When does the well e^(−3r) (1 − e^(−r))² first bind in the s wave? Pointwise and averaged bounds

Take H = −∇² − g v(r) (ħ = 1, mass ½) in the continuum in three dimensions, with v(r) = e^(−3r) (1 − e^(−r))². Bound states with ℓ = 0 appear at g = g₁, g₂, …. Write the radial function at zero energy as f/r, and bound g₁ by iterating from f₀ = 1 − e^(−r). Compare the start 1 − e^(−3r), and the case of v multiplied by e^(−r).

Bounds are rounded outwards (lower ones down, upper ones up), and Temple's parameter ρ is rounded down. Errors and gaps come from the printed numbers.

Let h = Gf be the bounded solution of −h″ = v f with h(0) = 0. G has a positive kernel and eigenvalues 1/gⱼ, so g₁ lies between the extremes of f/Gf for any positive f (Collatz–Wielandt). Put fₙ₊₁ = Gfₙ.

v f₀ = e^(−3r) − 3e^(−4r) + 3e^(−5r) − e^(−6r)
f₁ = 19/1200 − e^(−3r)/9 + 3e^(−4r)/16 − 3e^(−5r)/25 + e^(−6r)/36
f₀/f₁ has an interior minimum just above 48.1 at r ≈ 0.79, and has its maximum 1/(19/1200) = 1200/19 ≈ 63.158 at r = ∞. Then f₂ and f₃ are found in the same way, but not written out.

G is symmetric, so aᵢ₊ⱼ = ∫₀^∞ v fᵢ fⱼ dr depends only on i + j, and each aₖ/aₖ₊₁ is a Rayleigh quotient above g₁.
a₀ = 1/3 − 1 + 6/5 − 2/3 + 1/7 = 1/105 ≈ 0.009523810
a₁ = 18937/99792000 ≈ 0.0001897647, a₀/a₁ = 950400/18937 ≈ 50.18746
a₂ ≈ 3.7891521×10⁻⁶, a₁/a₂ ≈ 50.08105
a₃ ≈ 7.5672526×10⁻⁸, a₂/a₃ ≈ 50.07302
a₄ ≈ 1.5112676×10⁻⁹, a₃/a₄ ≈ 50.07222

Temple's inequality needs a number ρ ≤ g₂. Here Tr G = ∫ r v dr = 47/1800 ≈ 0.026111, so g₁ ≤ a₁/a₂ ≤ 50.09 gives g₂ ≥ 1/(47/1800 − 1/50.09) ≥ 162. With ρ = 162, g₁ ≥ (ρaₖ₊₁ − aₖ)/(ρaₖ₊₂ − aₖ₊₁) if the numerator is positive, and k = 0 gives about 0.0212181/0.000424078. The row for fₙ gives the extremes of fₙ₋₁/fₙ, and then Temple's lower and Rayleigh's upper bound from the unrounded moments up to a₂ₙ, each pair with its relative gap.

iterate | least ratio | greatest | gap/g₁ | Temple | Rayleigh | gap/g₁
f₁ | 48.1 | 63.2 | 30% | 50.033 | 50.0811 | 0.096%
f₂ | 49.87 | 50.60 | 1.5% | 50.07186 | 50.07223 | 0.00074%
f₃ | 50.036 | 50.122 | 0.17% | 50.0721070 | 50.0721127 | 0.000011%

A validated node count gives 50.07211069 < g₁ < 50.07211070, and g₂ ≈ 358.5. Measured from the middle of that interval, the last step divided the least ratio's error by 5.6 and Rayleigh's by 60. Knowing g₂ ≥ 358 would raise Temple's bound at f₂ to 50.072090, and cut its error from 0.00050% to 0.000041%.

Starting instead from f₀ = 1 − e^(−3r):
v f₀ = e^(−3r) − 2e^(−4r) + e^(−5r) − e^(−6r) + 2e^(−7r) − e^(−8r)
f₁ = 5533/235200 − e^(−3r)/9 + e^(−4r)/8 − e^(−5r)/25 + e^(−6r)/36 − 2e^(−7r)/49 + e^(−8r)/64
f₀/f₁ has its minimum 1/(5533/235200) = 235200/5533 ≈ 42.509 at r = ∞, and has its maximum, from the slopes, 3/(23/840) = 2520/23 ≈ 109.57 at r = 0. Indeed f₀ − (235200/5533)f₁ = z³(1 − z)(61801 − 26399z + 1825z² − 17775z³ + 11025z⁴)/16599 ≥ 0, with z = e^(−r). Then f₂ is found in the same way, but not written out.
a₀ = 1/3 − 1/2 + 1/5 − 1/3 + 4/7 − 1/4 + 1/9 − 1/5 + 1/11 = 65/2772 ≈ 0.02344877
a₁ ≈ 0.0004570143, a₀/a₁ ≈ 51.30862
a₂ ≈ 9.099145×10⁻⁶, a₁/a₂ ≈ 50.22607
So a₁/a₂ gives g₁ ≤ 50.23, an error of 0.32% instead of 0.018%, and f₁/f₂ lies between 48.7 and 52.7, a gap of 8.0% instead of 1.5%.

For v multiplied by e^(−r), from f₀ = 1 − e^(−r):
v f₀ = e^(−4r) − 3e^(−5r) + 3e^(−6r) − e^(−7r)
f₁ = 319/58800 − e^(−4r)/16 + 3e^(−5r)/25 − e^(−6r)/12 + e^(−7r)/49
f₀/f₁ has an interior minimum just above 119.7 at r ≈ 0.53, and has its maximum 1/(319/58800) = 58800/319 ≈ 184.33 at r = ∞. Then f₂ is found in the same way, but not written out.
a₀ = 1/4 − 4/5 + 1 − 4/7 + 1/8 = 1/280 ≈ 0.003571429
a₁ = 21949/784784000 ≈ 0.00002796821, a₀/a₁ = 2802800/21949 ≈ 127.6960
a₂ ≈ 2.2012874×10⁻⁷, a₁/a₂ ≈ 127.0539
a₃ ≈ 1.7334183×10⁻⁹, a₂/a₃ ≈ 126.9911
a₄ ≈ 1.3650730×10⁻¹¹, a₃/a₄ ≈ 126.9836
Tr G = 37/3600 ≈ 0.010278 and g₁ ≤ a₁/a₂ ≤ 127.1 allow ρ = 414. Temple's quotient at f₂ is about (4.97506×10⁻⁷)/(3.91798×10⁻⁹), so the moments give 126.9802 ≤ g₁ ≤ 126.9836, while f₁/f₂ lies between 125.7 and 129.3. These gaps are 0.0027% and 2.8% of the node count's g₁ ≈ 126.982.